How much frustration a ferromagnet on the frustrated bilayer honeycomb lattice survives, J = (J₁, −1, −0.5)

Spins 1/2 sit on the infinite frustrated bilayer honeycomb lattice. Its 2D cell has four sites (A1 to A4), and A4(−1,0) is A4 shifted by (−1,0) cells. Each cell's 14 bonds form three symmetry classes:
class 1, J₁ > 0: A1–A4, A1–A4(−1,0), A1–A4(0,−1), A2–A3, A2–A3(1,0), A2–A3(0,1) (in a layer, making separate nets)
class 2, J₂ = −1: A1–A3, A2–A4 (rungs, making dimers)
class 3, J₃ = −0.5: A1–A2, A1–A2(−1,0), A1–A2(0,−1), A3–A4, A3–A4(−1,0), A3–A4(0,−1) (diagonals between the layers, making separate nets)
H = Σ J Sᵢ·Sⱼ counts each bond once, with ħ = 1. Bound J₁*, the largest J₁ at which the fully polarized state is a ground state.

Bounds, including the single magnon's threshold, are rounded outwards (lower ones down, upper ones up), and a tiny safety margin can shift even round values. Gaps and percentages come from the printed bounds, but the figure after “at least” is the exact difference, rounded down.

Let p₁, p₂, p₃ average the singlet projector Π = 1/4 − S·S by class. A cell's energy exceeds the polarized state's by −6J₁p₁ + 2p₂ + 3p₃. Three spins obey aΠ₁₂ + bΠ₂₃ ≥ Π₁₃/(1/a + 1/b) for a, b > 0, like conductances in series. The path A1–A3–A4 spans a class-1 bond. Sharing each ferromagnetic coupling among that path's symmetry copies gives 1/3 to its one class-2 bond and 1/2 to its one class-3 bond. So J₁* ≥ 1/(3 + 2) = 1/5.

To test a magnon, tilt the spins by small angles proportional to u = 0, 0, 1, 1 on A1, A2, A3, A4 in every cell. A bond's Π is then proportional to (Δu)², and by class Σ(Δu)² is 6 × 1² = 6, 2 × 1² = 2 and 0. So J₁* ≤ 2/6 = 1/3 < 0.334.

Each of these optimized states lies below the polarized one for J₁ over its entry, by interval arithmetic.
state | J₁* ≤
two magnons over 3000 nearby relative positions, with Bloch phases (0°, 0°) per cell | 0.305
three magnons over 9000 nearby relative positions, with Bloch phases (0°, 0°) per cell | 0.312
four magnons over 12000 nearby relative positions, with Bloch phases (0°, 0°) per cell | 0.316
four unentangled spins, repeated by (1,0) (0,1), with p₁ = 0.50 | 0.334
one 16-site cluster, repeated by (2,0) (0,2), with p₁ = 0.52 | 0.262
one 12-site cluster joined by three 4-site gates, repeated by (1,1) (1,−2), with p₁ = 0.55 | 0.262

Spread the coefficients of −6J₁p₁ + 2p₂ + 3p₃ over a cluster to make an operator W, perhaps with added terms whose weights cancel over equivalent places. If W ≥ 0, then summing its symmetry copies shows that no state lies below the polarized one, so J₁* ≥ J₁. Here are six of 44 clusters tried with tuned weights, each the best trade-off of bound and simplicity in its size range, except V, picked as a weaker contrast:
I, A1 with two of its seven neighbours: A1, A4, A3
II, a class-2 bond with its six neighbours: A1, A3, A2, A4, A2(−1,0), A2(0,−1), A4(−1,0), A4(0,−1)
III, A1 with six of its seven neighbours and four further sites: A1, A4, A3, A4(−1,0), A4(0,−1), A2(−1,0), A2(0,−1), A1(1,−1), A1(−1,1), A3(1,−1), A3(−1,1)
IV, a tetrahedron with its eight neighbours: A1, A2, A3, A4, A1(1,0), A1(0,1), A2(−1,0), A2(0,−1), A3(1,0), A3(0,1), A4(−1,0), A4(0,−1)
V, a class-3 bond with six of its ten neighbours and four further sites: A1, A2, A3, A4, A1(1,0), A1(0,1), A2(−1,0), A2(0,−1), A1(1,−1), A1(−1,1), A2(1,−1), A2(−1,1)
VI, A1 with its seven neighbours and six further sites: A1, A4, A3, A2, A4(−1,0), A4(0,−1), A2(−1,0), A2(0,−1), A1(−1,0), A1(0,−1), A3(−1,0), A3(0,−1), A4(−1,−1), A2(−1,−1)
The table has the best J₁ at which a search by Newton's method certified each, to 0.001, with the number of free weights in brackets.
cluster | sites | equal weights | tuned weights | added pair terms | added four-site terms | gap relative to 0.262 | seconds
I | 3 | 0.199 | none free | none free | not run | 24% | <0.1
II | 8 | 0.226 | 0.239 (1) | none free | none free | 8.8% | 0.6
III | 11 | 0.233 | 0.245 (10) | 0.245 (20) | not run | 6.5% | 4
IV | 12 | 0.232 | 0.247 (3) | 0.247 (5) | not run | 5.7% | 2
V | 12 | 0.156 | 0.229 (5) | 0.234 (11) | not run | 11% | 8
VI | 14 | 0.243 | 0.249 (10) | 0.250 (20) | not run | 4.6% | 7

At J₁ = 0.24, number the sites of III from 1 to 11 and share out these weights evenly:
Π, class 1, total −1.44: −0.05 over 1–2; −0.5 over 1–4, 1–5; −0.45 over 3–6, 3–7; −0.22 over 4–9, 5–8; −0.22 over 6–11, 7–10
Π, class 2, total 2: 0.71 over 1–3; 0.98 over 4–6, 5–7; 0.31 over 8–10, 9–11
Π, class 3, total 3: 1 over 1–6, 1–7; 0.09 over 2–3; 0.97 over 3–4, 3–5; 0.66 over 4–11, 5–10; 0.28 over 6–9, 7–8
Interval Cholesky factorization proves W ≥ 0.015 outside the polarized multiplet, where it vanishes, so J₁* ≥ 0.24. The table's 0.245 comes from a separate certificate at that J₁, with the weights tuned to seven decimals.

The best lower bound is the table's entry for VI with added pair terms, whose certificate isn't printed. So 0.250 ≤ J₁* ≤ 0.262. Cluster VI closes 81% of the distance from 0.2 to 0.262. The softest single magnon found would put the threshold at 0.334, which the state of one 16-site cluster proves too high by at least 0.071.